Exactly solvable pieces for the mixed-spin (1, 2) Heisenberg model on a 1/3-depleted simple cubic lattice, J = (1, 1, 1)

Spins 1 (A and C sites) and 2 (B sites) sit on an infinite simple cubic lattice with 1/3 of its sites removed. Its 3D cell has four sites (A1, A2, B, C), and B(1,0,0) is B shifted by (1,0,0) cells. Each cell's eight bonds form three symmetry classes:
class 1, J₁ = 1: A1–B, A1–B(1,0,0), A2–B, A2–B(−1,0,0) (making one-dimensional strands)
class 2, J₂ = 1: A1–A2(0,0,−1), A1–A2(1,0,−1) (making chains)
class 3, J₃ = 1: A1–C, A2–C(0,1,1) (making three-site paths)
H = Σ J Sᵢ·Sⱼ counts each bond once, with ħ = 1. Bound the ground-state energy per site, e.

Decimal bounds are rounded outwards (lower ones down, upper ones up). Gaps and percentages come from the printed numbers.

Let cₖ be the mean of ⟨S·S⟩ over class k. The classes have 1, 1/2 and 1/2 bonds per site, so e = c₁ + (1/2)c₂ + (1/2)c₃. An operator inequality on a small piece, averaged over its symmetry copies, constrains c₁, c₂ and c₃ in any state. Minimizing e under such constraints gives a lower bound. A piece's sites are numbered as listed, and a sum of spins shares its letter with its quantum number.

Single bonds allow −3 ≤ c₁ ≤ 2 for spins 1 and 2 and −2 ≤ c₂, c₃ ≤ 1 for spins 1 and 1, so e ≥ −5, with the optimum c = (−3, −2, −2).

Stars.
(a) On the four-arm star {A1, C, A2(0,0,−1), B, B(1,0,0)}, K = S₂+S₃+S₄+S₅ and T = S₁+K give S₁·K = (1/2)T(T+1) − (1/2)K(K+1) − 1, with minimum −7 at (K, T) = (6, 5) (next −6 at (5, 4), then −5 at (4, 3)). Its bonds 1–4, 1–5 (class 1), 1–3 (class 2) and 1–2 (class 3) give 2c₁ + c₂ + c₃ ≥ −7, which the last optimum's −10 violates.
By (a), e = (1/2)(2c₁ + c₂ + c₃) ≥ −7/2, now at c = (−9/4, −1, −3/2).

Complete multipartite pieces.
(b) On the square {A1, A1(1,0,0), A2(1,0,−1), B(1,0,0)} (opposite corners first), K = S₁+S₂, L = S₃+S₄ and T = K+L give K·L = (1/2)T(T+1) − (1/2)L(L+1) − (1/2)K(K+1), with minimum −8 at (K, L, T) = (2, 3, 1) (next −6 at (2, 2, 0) and (2, 3, 2)). Its bonds 1–4, 2–4 (class 1) and 1–3, 2–3 (class 2) give 2c₁ + 2c₂ ≥ −8, which the last optimum's −13/2 satisfies.
They gain nothing, as c = (−9/4, −1, −3/2) still satisfies both inequalities kept for these pieces. The other is 4c₁ ≥ −10, from equal weights on the square {A1, A2(1,0,0), B, B(1,0,0)} (opposite corners first).

Trial states give upper bounds.
Put B and C down and A1 and A2 up, reversing with each step along the second or third axis. Then 4 of 4, 2 of 2 and 2 of 2 bonds are antiparallel, so c = (−2, −1, −1) and e ≤ −3.
On each antiparallel bond, with i up and j down, now apply exp(−2iθ SˣᵢSʸⱼ), and write s = sin θ, u = cos θ. These gates commute, and a partner of spin S shortens a site's mean spin by u^(2S). Summing 2S over a site's partners gives m = 14 (A1, A2), 8 (B) and 4 (C). With g = uᵐ⁻¹, a gated bond's ⟨S·S⟩ is multiplied by gᵢgⱼ + s(gᵢ + gⱼ):
  c₁ = −2u²⁰ − 2su⁷ − 2su¹³
  c₂ = −u²⁶ − 2su¹³
  c₃ = −u¹⁶ − su³ − su¹³
At s = 0.09, c ≈ (−2.1895, −1.0704, −1.1113) and e ≤ −3.2803.

Each row keeps the pieces above it, except in the last column. Gaps run from the exact fractions above to the −3.2803 of the gated state, relative to its magnitude.
pieces added | inequalities kept for these pieces (the strongest for each left side) | e ≥ | gap | e ≥ from these and single bonds
single bonds | 6 | −5.0000 | 52% | −5.0000
stars | 14 | −3.5000 | 6.7% | −3.5000
complete multipartite pieces | 2 | −3.5000 | 6.7% | −4.2500
The last column also rests on:
  for complete multipartite pieces, e = (1/2)c₃ + (1/4)(2c₁ + 2c₂) + (1/8)(4c₁) ≥ −1 − 2 − 5/4 = −17/4
Of the inequalities kept in all rows together, 13 aren't printed above, as no bound in the table needs them.

So −3.5000 ≤ e ≤ −3.2803. With e ≤ −3.2803, single bonds and the lettered inequalities force c₁ ≤ −1.280; c₃ ≤ 0.440.

Varying J₃ alone also uses:
  2c₃ ≥ −3, from equal weights on the two-arm star {C, A1, A2(0,−1,−1)}
  2c₁ + c₂ ≥ −6, from equal weights on the three-arm star {A1, A2(0,0,−1), B, B(1,0,0)}
The bound is then a broken line:
J₃ | optimal c | e ≥
0 to 1 | (−5/2, −1, −1) | −3 − (1/2)J₃
1 to 2 | (−9/4, −1, −3/2) | −11/4 − (3/4)J₃